A ground-state mean from energy bounds: the XYZ model on a triangle

Each site has a spin ½ with Pauli matrices X, Y, Z, and a string is a product of these. Enclose ⟨O⟩ in any ground state, for
  (a) H = −2X₁X₂ − 2X₁X₃ − 2X₂X₃ − 4Y₁Y₂ − 4Y₁Y₃ − 4Y₂Y₃ + Z₁Z₂ + Z₁Z₃ + Z₂Z₃
    O = X₁X₃
  (b) H = −2X₁X₂ − 2X₁X₃ − 2X₂X₃ − 2Y₁Y₂ − 2Y₁Y₃ − 2Y₂Y₃ + Z₁Z₂ + Z₁Z₃ + Z₂Z₃
    O = Y₁Y₃
  (c) H = −4X₁X₂ − 4X₁X₃ − 4X₂X₃ − Y₁Y₂ − Y₁Y₃ − Y₂Y₃ + Z₁Z₂ + Z₁Z₃ + Z₂Z₃
    O = X₁X₂ + X₁X₃ + X₂X₃

Bounds are rounded outwards (lower ones down, upper ones up). Percentages come from the rounded numbers as printed.

(a) For an upper bound, take the state (unnormalized, with Z = 1 on ↑):
  |↑↑↑⟩ − 3|↑↓↓⟩ − 3|↓↑↓⟩ − 3|↓↓↑⟩ on sites 1, 2 and 3, with ⟨X₁X₂⟩ = ⟨X₁X₃⟩ = ⟨X₂X₃⟩ = 3/7, ⟨Y₁Y₂⟩ = ⟨Y₁Y₃⟩ = ⟨Y₂Y₃⟩ = 6/7, ⟨Z₁Z₂⟩ = ⟨Z₁Z₃⟩ = ⟨Z₂Z₃⟩ = −2/7
This gives ⟨H⟩ = −2·(3/7) − 2·(3/7) − 2·(3/7) − 4·(6/7) − 4·(6/7) − 4·(6/7) − 2/7 − 2/7 − 2/7 = −96/7 ≤ −13.7142.

If K = H + λO has ⟨K⟩ ≥ L in every state, then in a ground state λ⟨O⟩ is at least L minus the trial energy.

For λ = 1, K = −2X₁X₂ − X₁X₃ − 2X₂X₃ − 4Y₁Y₂ − 4Y₁Y₃ − 4Y₂Y₃ + Z₁Z₂ + Z₁Z₃ + Z₂Z₃. On any set of mutually anticommuting strings P, Σ⟨P⟩² ≤ 1, because the operator Σ⟨P⟩P has the mean Σ⟨P⟩² and squares to that same number. These inequalities can be added with weights. The weighted sets
  6 × {X₂X₃, Y₁Y₂, Z₁Z₃}
  5 × {X₁X₂, Y₁Y₃, Z₂Z₃}
  1 × {X₂X₃, Y₁Y₃, Z₁Z₂}
  2 × {X₁X₂, Y₂Y₃, Z₁Z₃}
  4 × {X₁X₃, Y₂Y₃, Z₁Z₂}
add up to 7⟨X₁X₂⟩² + 4⟨X₁X₃⟩² + 7⟨X₂X₃⟩² + 6⟨Y₁Y₂⟩² + 6⟨Y₁Y₃⟩² + 6⟨Y₂Y₃⟩² + 5⟨Z₁Z₂⟩² + 8⟨Z₁Z₃⟩² + 5⟨Z₂Z₃⟩² ≤ 18. By Cauchy–Schwarz, with each squared coupling divided by its coefficient in that sum,
  ⟨K⟩² ≤ 18·(4/7 + 1/4 + 4/7 + 16/6 + 16/6 + 16/6 + 1/5 + 1/8 + 1/5) = 24993/140,
so ⟨O⟩ ≥ (−√(24993/140) + 96/7) ≥ 0.353.

For λ = −1, K = −2X₁X₂ − 3X₁X₃ − 2X₂X₃ − 4Y₁Y₂ − 4Y₁Y₃ − 4Y₂Y₃ + Z₁Z₂ + Z₁Z₃ + Z₂Z₃. The weighted sets
  5 × {X₂X₃, Y₁Y₂, Z₁Z₃}
  2 × {X₁X₃, Y₁Y₂, Z₂Z₃}
  6 × {X₁X₂, Y₁Y₃, Z₂Z₃}
  1 × {X₂X₃, Y₁Y₃, Z₁Z₂}
  7 × {X₁X₃, Y₂Y₃, Z₁Z₂}
add up to 6⟨X₁X₂⟩² + 9⟨X₁X₃⟩² + 6⟨X₂X₃⟩² + 7⟨Y₁Y₂⟩² + 7⟨Y₁Y₃⟩² + 7⟨Y₂Y₃⟩² + 8⟨Z₁Z₂⟩² + 5⟨Z₁Z₃⟩² + 8⟨Z₂Z₃⟩² ≤ 21. By Cauchy–Schwarz,
  ⟨K⟩² ≤ 21·(4/6 + 9/9 + 4/6 + 16/7 + 16/7 + 16/7 + 1/8 + 1/5 + 1/8) = 4049/20,
so ⟨O⟩ ≤ (√(4049/20) − 96/7) ≤ 0.515.

Hence 0.353 ≤ ⟨O⟩ ≤ 0.515, which is 8.1% of [−1, 1]. Numerically (uncertified) ⟨O⟩ ≈ 0.410.

(b) For an upper bound, take the state:
  |↑↓↓⟩ + |↓↑↓⟩ + |↓↓↑⟩ on sites 1, 2 and 3, with ⟨X₁X₂⟩ = ⟨X₁X₃⟩ = ⟨Y₁Y₂⟩ = ⟨Y₁Y₃⟩ = ⟨X₂X₃⟩ = ⟨Y₂Y₃⟩ = 2/3, ⟨Z₁Z₂⟩ = ⟨Z₁Z₃⟩ = ⟨Z₂Z₃⟩ = −1/3
This gives ⟨H⟩ = −2·(2/3) − 2·(2/3) − 2·(2/3) − 2·(2/3) − 2·(2/3) − 2·(2/3) − 1/3 − 1/3 − 1/3 = −9.

For λ = 1, K = −2X₁X₂ − 2X₁X₃ − 2X₂X₃ − 2Y₁Y₂ − Y₁Y₃ − 2Y₂Y₃ + Z₁Z₂ + Z₁Z₃ + Z₂Z₃. The weighted sets
  6 × {X₂X₃, Y₁Y₂, Z₁Z₃}
  1 × {X₁X₃, Y₁Y₂, Z₂Z₃}
  4 × {X₁X₂, Y₁Y₃, Z₂Z₃}
  2 × {X₁X₂, Y₂Y₃, Z₁Z₃}
  5 × {X₁X₃, Y₂Y₃, Z₁Z₂}
add up to 6⟨X₁X₂⟩² + 6⟨X₁X₃⟩² + 6⟨X₂X₃⟩² + 7⟨Y₁Y₂⟩² + 4⟨Y₁Y₃⟩² + 7⟨Y₂Y₃⟩² + 5⟨Z₁Z₂⟩² + 8⟨Z₁Z₃⟩² + 5⟨Z₂Z₃⟩² ≤ 18. By Cauchy–Schwarz,
  ⟨K⟩² ≤ 18·(4/6 + 4/6 + 4/6 + 4/7 + 1/4 + 4/7 + 1/5 + 1/8 + 1/5) = 9873/140,
so ⟨O⟩ ≥ (−√(9873/140) + 9) ≥ 0.602.

For λ = −1, K = −2X₁X₂ − 2X₁X₃ − 2X₂X₃ − 2Y₁Y₂ − 3Y₁Y₃ − 2Y₂Y₃ + Z₁Z₂ + Z₁Z₃ + Z₂Z₃. The weighted sets
  5 × {X₂X₃, Y₁Y₂, Z₁Z₃}
  6 × {X₁X₂, Y₁Y₃, Z₂Z₃}
  1 × {X₂X₃, Y₁Y₃, Z₁Z₂}
  5 × {X₁X₃, Y₂Y₃, Z₁Z₂}
add up to 6⟨X₁X₂⟩² + 5⟨X₁X₃⟩² + 6⟨X₂X₃⟩² + 5⟨Y₁Y₂⟩² + 7⟨Y₁Y₃⟩² + 5⟨Y₂Y₃⟩² + 6⟨Z₁Z₂⟩² + 5⟨Z₁Z₃⟩² + 6⟨Z₂Z₃⟩² ≤ 17. By Cauchy–Schwarz,
  ⟨K⟩² ≤ 17·(4/6 + 4/5 + 4/6 + 4/5 + 9/7 + 4/5 + 1/6 + 1/5 + 1/6) = 9911/105,
so ⟨O⟩ ≤ (√(9911/105) − 9) ≤ 0.716.

Hence 0.602 ≤ ⟨O⟩ ≤ 0.716, which is 5.7% of [−1, 1]. Numerically ⟨O⟩ ≈ 0.667.

(c) For an upper bound, take the state:
  2|↑↑↓⟩ + 2|↑↓↑⟩ + 2|↓↑↑⟩ + |↓↓↓⟩ on sites 1, 2 and 3, with ⟨X₁X₂⟩ = ⟨X₁X₃⟩ = ⟨X₂X₃⟩ = 12/13, ⟨Y₁Y₂⟩ = ⟨Y₁Y₃⟩ = ⟨Y₂Y₃⟩ = 4/13, ⟨Z₁Z₂⟩ = ⟨Z₁Z₃⟩ = ⟨Z₂Z₃⟩ = −3/13
This gives ⟨H⟩ = −4·(12/13) − 4·(12/13) − 4·(12/13) − 4/13 − 4/13 − 4/13 − 3/13 − 3/13 − 3/13 = −165/13 ≤ −12.6923.

For λ = 1, K = −3X₁X₂ − 3X₁X₃ − 3X₂X₃ − Y₁Y₂ − Y₁Y₃ − Y₂Y₃ + Z₁Z₂ + Z₁Z₃ + Z₂Z₃. The weighted sets
  1 × {X₂X₃, Y₁Y₂, Z₁Z₃}
  1 × {X₁X₂, Y₁Y₃, Z₂Z₃}
  1 × {X₁X₃, Y₂Y₃, Z₁Z₂}
add up to ⟨X₁X₂⟩² + ⟨X₁X₃⟩² + ⟨X₂X₃⟩² + ⟨Y₁Y₂⟩² + ⟨Y₁Y₃⟩² + ⟨Y₂Y₃⟩² + ⟨Z₁Z₂⟩² + ⟨Z₁Z₃⟩² + ⟨Z₂Z₃⟩² ≤ 3. By Cauchy–Schwarz,
  ⟨K⟩² ≤ 3·(9 + 9 + 9 + 1 + 1 + 1 + 1 + 1 + 1) = 99,
so ⟨O⟩ ≥ (−√99 + 12.6923) ≥ 2.742.

For λ = −1, K = −5X₁X₂ − 5X₁X₃ − 5X₂X₃ − Y₁Y₂ − Y₁Y₃ − Y₂Y₃ + Z₁Z₂ + Z₁Z₃ + Z₂Z₃. The weighted sets
  1 × {X₂X₃, Y₁Y₂, Z₁Z₃}
  1 × {X₁X₂, Y₁Y₃, Z₂Z₃}
  1 × {X₁X₃, Y₂Y₃, Z₁Z₂}
add up to ⟨X₁X₂⟩² + ⟨X₁X₃⟩² + ⟨X₂X₃⟩² + ⟨Y₁Y₂⟩² + ⟨Y₁Y₃⟩² + ⟨Y₂Y₃⟩² + ⟨Z₁Z₂⟩² + ⟨Z₁Z₃⟩² + ⟨Z₂Z₃⟩² ≤ 3. By Cauchy–Schwarz,
  ⟨K⟩² ≤ 3·(25 + 25 + 25 + 1 + 1 + 1 + 1 + 1 + 1) = 243,
so ⟨O⟩ ≤ (√243 − 12.6923) ≤ 2.897.

Hence 2.742 ≤ ⟨O⟩ ≤ 2.897, which is 2.6% of [−3, 3]. Numerically ⟨O⟩ ≈ 2.835.